Particular solutions in a convex quadrilateral

The vertices are A(0, 0), B(4, 0), C(5, 1) and D(0, 1), anticlockwise. Enclose the lowest eigenvalues of the continuum −∇² with hard walls.

Bounds are rounded outwards (lower ones down, upper ones up), and the relative error ε is rounded up.

In polar coordinates about a corner, with θ = 0 on the next side and continuous across the polygon, write [ν] = J_ν(3.22r) sin νθ. If ν is a multiple of 180°/angle, this vanishes on both adjacent sides. The sum u of the terms below solves −∇²u = 3.22²u exactly, and is fitted to be small on the walls. Every fit starts from an accurate finite-element estimate of the level.

corner | angle | terms | r, θ at (2.2, 0.6) | value there
A | 90° | 0.73[2] + 1.81[4] + 1.35[6] + 0.61[8] | 2.280, 15.3° | 0.56760
B | 135° | 0.96[4/3] − 1.03[8/3] + 1.2[4] − 0.44[16/3] + 0.21[20/3] − 0.43[8] | 1.897, 116.6° | 0.42757
C | 45° | none | 2.828, 8.1° | 0
D | 90° | 0.02[2] − 0.03[4] + 0.02[6] | 2.236, 79.7° | 0.00625

side | u at its midpoint, corner by corner | proved bound on its size along the side
AB | 0.0010 | 0.0037
BC | 0.0003 + 0.0014 = 0.0017 | 0.0093
CD | −0.1032 + 0.1091 = 0.0059 | 0.0065
DA | −0.0024 | 0.0026

On the disc of radius 0.4 about (2.2, 0.6), the angular mean of u is 1.001 J₀(3.22r), whose square integrates to 1.001²π×0.4²(J₀² + J₁²), with J₀ = 0.626 and J₁ = 0.519 at the rim. So ‖u‖ ≥ 0.577. Then ε = (wall maximum)√area/‖u‖ ≤ 0.0093√4.5/0.577 ≤ 0.035, and Moler–Payne puts a level between 3.22²/(1 ± ε), in [10.01, 10.75]. It is λ₁, since finite elements prove λ₂ ≥ 11.8. Longer sums, with the wavenumber refitted, give:

terms | relative error ε | lower | upper | time
16 | 0.012 | 10.27 | 10.53 | 0.1 s
24 | 0.0037 | 10.353 | 10.431 | 0.2 s
32 | 9.3×10⁻⁵ | 10.3907 | 10.3927 | 0.3 s
40 | 6.3×10⁻⁵ | 10.3910 | 10.3924 | 0.3 s
48 | 0.015 | 10.23 | 10.55 | 0.5 s

With one corner left out and all 32 terms placed at the others, ε is 0.52 without B (ν = 4/3), 0.00059 without D (ν = 2), 5.9×10⁻⁵ without A (ν = 2) and 3.7×10⁻⁵ without C (ν = 4).

Higher levels are enclosed in the same way, and numbered by finite-element bounds on their neighbours.

level | the one before ≤ | the next ≥ | ε, 48 terms | enclosure
2 | 10.4 | 14.3 | 0.024 | 11.67 to 12.25
3 | 12.0 | 17.8 | 0.038 | 14.0 to 15.2
4 | 14.6 | 22.2 | 0.048 | 17.3 to 19.1